LiB⁷⁺ at a bond length of 0.5: from a local energy fitted at a few configurations to a proof

An electron moves around two fixed nuclei on the z axis: A, of charge 5, at z = −0.25, and B, of charge 3, at z = 0.25. The boron nucleus is A, not B. The electron's distances are a from A and b from B. E is the ground-state energy. In atomic units, without the constant Coulomb energy between A and B,
  H = −∇²/2 + V, with V = −5/a − 3/b.
A large variational calculation gives E ≈ −18.9173 (computed), and the continuum starts at 0. The task is to prove a lower bound without a basis set.

The configurations are |a − b| ≤ 0.5 ≤ a + b. Let c = (a² + b² − 0.25)/(2ab), the cosine of the angle between the directions to A and B. The lowest state is unique and has no nodes, so it is a function of a and b. With Δ = ∇²,
  |∇a|² = 1, |∇b|² = 1, ∇a·∇b = c, Δa = 2/a, Δb = 2/b.

The local energy of φ = exp(−S) is
  W = Hφ/φ = V + ΔS/2 − |∇S|²/2.
For any state ψ of this form, integration by parts gives ⟨ψ|H − W|ψ⟩ = ∫|∇ψ − ψ∇φ/φ|²/2 ≥ 0, so E ≥ inf W (Barta's inequality). Here S must be finite inside the region. It may have cusps, but no kink across a surface, which would add a delta function to W. It is easy to choose the coefficients that maximize the lowest W on a sample of configurations, but that proves nothing, since the optimum tends to push W down wherever it is not sampled. So minimize W numerically to find a counterexample, a simple configuration where W is lower, add it to the sample, and optimize again. The coefficients are rounded one at a time, optimizing the rest again. Rounding can lower W a little. The final bound is a round number just below inf W, and its gap to E comes from the printed numbers. Where W can diverge, the constraint is that its leading coefficient is not negative. Limits are for ε → 0⁺.

Take S = αa + βb + γ ln(1 − a + b) + δ ln(0.5 + ab), for which
  ∂S/∂a = α − γ/(1 − a + b) + δb/(0.5 + ab),
  ∂S/∂b = β + γ/(1 − a + b) + δa/(0.5 + ab),
  ΔS = 2α/a + 2β/b − 2γ/(a(1 − a + b)) + 2γ/(b(1 − a + b)) − 2γ/(1 − a + b)² + 2γc/(1 − a + b)² + 2δa/(b(0.5 + ab)) + 2δb/(a(0.5 + ab)) + 2δc/(0.5 + ab) − δa²/(0.5 + ab)² − δb²/(0.5 + ab)² − 2δabc/(0.5 + ab)².
The last two terms of S were picked by scanning about 35 simple ones, with constants sized from the variational wave function. That scan already optimized S over all configurations, and proved E ≥ −19.29 with
  S = 6.39a − 1.14b + 2.5 ln(1 − a + b) + 0.38 ln(0.5 + ab).
Here the coefficients are found again from a sample, and the known optimum's gap to E sets how finely to round, and when to stop.

Begin with a sample of typical configurations, drawn at random from the variational wave function and moved to the nearest points of a coarse grid:
  a = 0.09, b = 0.49 (on the side of A): W ≈ −61.68 + 11.11α + 2.041β − 6.999γ + 9.89δ − (0.7071α − 0.01443β − 0.5154γ + 0.6344δ)² − (0.707β + 0.505γ + 0.1169δ)²
  a = 0.4, b = 0.3 (on the side of B): W ≈ −22.5 + 2.5α + 3.333β − 0.3086γ + 3.035δ − (0.7071α − 0.7857γ + 0.3421δ)² − (0.7071β + 0.7857γ + 0.4562δ)²
  a = 0.22, b = 0.68 (on the side of A): W ≈ −27.1 + 4.55α + 1.47β − 2.17γ + 5.68δ − (0.707α + 0.616β − 0.0622γ + 0.949δ)² − (0.347β + 0.237γ + 0.117δ)²
  a = 0.3, b = 0.6 (on the side of A): W ≈ −21.67 + 3.333α + 1.667β − 1.545γ + 3.791δ − (0.7071α + 0.3928β − 0.2417γ + 0.7972δ)² − (0.5879β + 0.4523γ + 0.2594δ)²
  a = 0.25, b = 0.65 (on the side of A): W ≈ −24.62 + 4α + 1.538β − 1.9γ + 4.776δ − (0.7071α + 0.5113β − 0.1399γ + 0.8867δ)² − (0.4884β + 0.3489γ + 0.1843δ)²

Round 1. The best coefficients for the sample are about δ = 7.4, γ = −7, β = 2.77 and α = −6.104, and the lowest W in it is then −17.74. That is above the computed E, so W must be lower somewhere else.
A counterexample is a = 0.5 + ε, b = ε (at B), where
  εW → β + 2γ + δ − 3.
With these coefficients that is −6.8, so W → −∞. Add it to the sample.

Round 2. The best coefficients for the sample are about δ = 2.6, γ = 0.82, β = −1.24 and α = 3.59, and the lowest W in it is then −18.69. That is above the computed E, so W must be lower somewhere else.
A counterexample is a = 0.49985, b = 0.00015 (between A and B, on the side of B), where
  W ≈ −20010 + 2.0006α + 6666.667β + 13313.35γ + 6661.169δ − (0.7071068α − 0.7071068β − 2.826731γ − 0.7065766δ)².
With these coefficients that is −34.0. Add it to the sample.

Round 3. The best coefficients for the sample are about δ = 2.6, γ = 0.82, β = −1.23 and α = 3.584, and the lowest W in it is then −18.70. That is above the computed E, so W must be lower somewhere else.
A counterexample is a = 0.49, b = 0.01 (between A and B, on the side of B), where
  W ≈ −310.2 + 2.041α + 100β + 181γ + 94.66δ − (0.7071α − 0.7071β − 2.72γ − 0.6722δ)².
With these coefficients that is −31.7. Add it to the sample.

Round 4. The best coefficients for the sample are about δ = 2.5, γ = 1, β = −1.33 and α = 3.8, and the lowest W in it is then −18.73. That is above the computed E, so W must be lower somewhere else.
A counterexample is a = 0.1, b = 0.4 (between A and B, on the side of A), where
  W ≈ −57.5 + 10α + 2.5β − 6.953γ + 5.864δ − (0.7071α − 0.7071β − 1.088γ + 0.3928δ)².
With these coefficients that is −27.52. Add it to the sample.

Round 5. The best coefficients for the sample are about δ = 0.42, γ = 1.7, β = −0.654 and α = 5.77, and the lowest W in it is then −18.98.
A counterexample is a = 0.45, b = 0.05 (between A and B, on the side of B), where
  W ≈ −71.111 + 2.2222α + 20β + 24.074γ + 15.231δ − (0.70711α − 0.70711β − 2.357γ − 0.54133δ)².
With these coefficients that is −24.14. Add it to the sample.

Round 6. The best coefficients for the sample are about δ = 0.33, γ = 2.19, β = −0.97 and α = 6.22, and the lowest W in it is then −19.06.
A counterexample is a = 0.4, b = 0.1 (between A and B, on the side of B), where
  W ≈ −42.5 + 2.5α + 10β + 6.633γ + 5.864δ − (0.7071α − 0.7071β − 2.02γ − 0.3928δ)².
With these coefficients that is −20.47. Add it to the sample.

Round 7. The best coefficients for the sample are about δ = 0.16, γ = 2.8, β = −1.323 and α = 6.804, and the lowest W in it is then −19.21.
A counterexample is a = 0.47, b = 0.2 (on the side of B), where
  W ≈ −25.64 + 2.128α + 5β + 2.167γ + 4.385δ − (0.7071α + 0.041β − 0.9125γ + 0.2705δ)² − (0.7059β + 0.967γ + 0.5586δ)².
With these coefficients that is −19.52. Add it to the sample.

Round 8. The best coefficients for the sample are about δ = 0.38, γ = 2.46, β = −1.11 and α = 6.343, and the lowest W in it is then −19.25.
A counterexample is a = 0.09, b = 0.44 (on the side of A), where
  W ≈ −62.37 + 11.11α + 2.273β − 7.43γ + 8.046δ − (0.7071α − 0.4312β − 0.8432γ + 0.5047δ)² − (0.5604β + 0.4151γ + 0.09347δ)².
With these coefficients that is −19.32. Add it to the sample.

Round 9. The best coefficients for the sample are about δ = 0.38, γ = 2.4, β = −1.06 and α = 6.3, and the lowest W in it is then −19.26.
No configuration is much lower now. With S = 6.3a − 1.06b + 2.4 ln(1 − a + b) + 0.38 ln(0.5 + ab), the inequality W ≥ −19.3, with its denominators cleared, was verified rigorously for all configurations by Bernstein subdivision. That proves E ≥ −19.3, which leaves a gap of 0.38 to the computed E. This bound is worse than the −19.29 that the scan had already proved. Without rounding, the lowest W in the sample could reach −19.26 (computed). So no coefficients can give more than about that, and the rest of the gap needs more terms.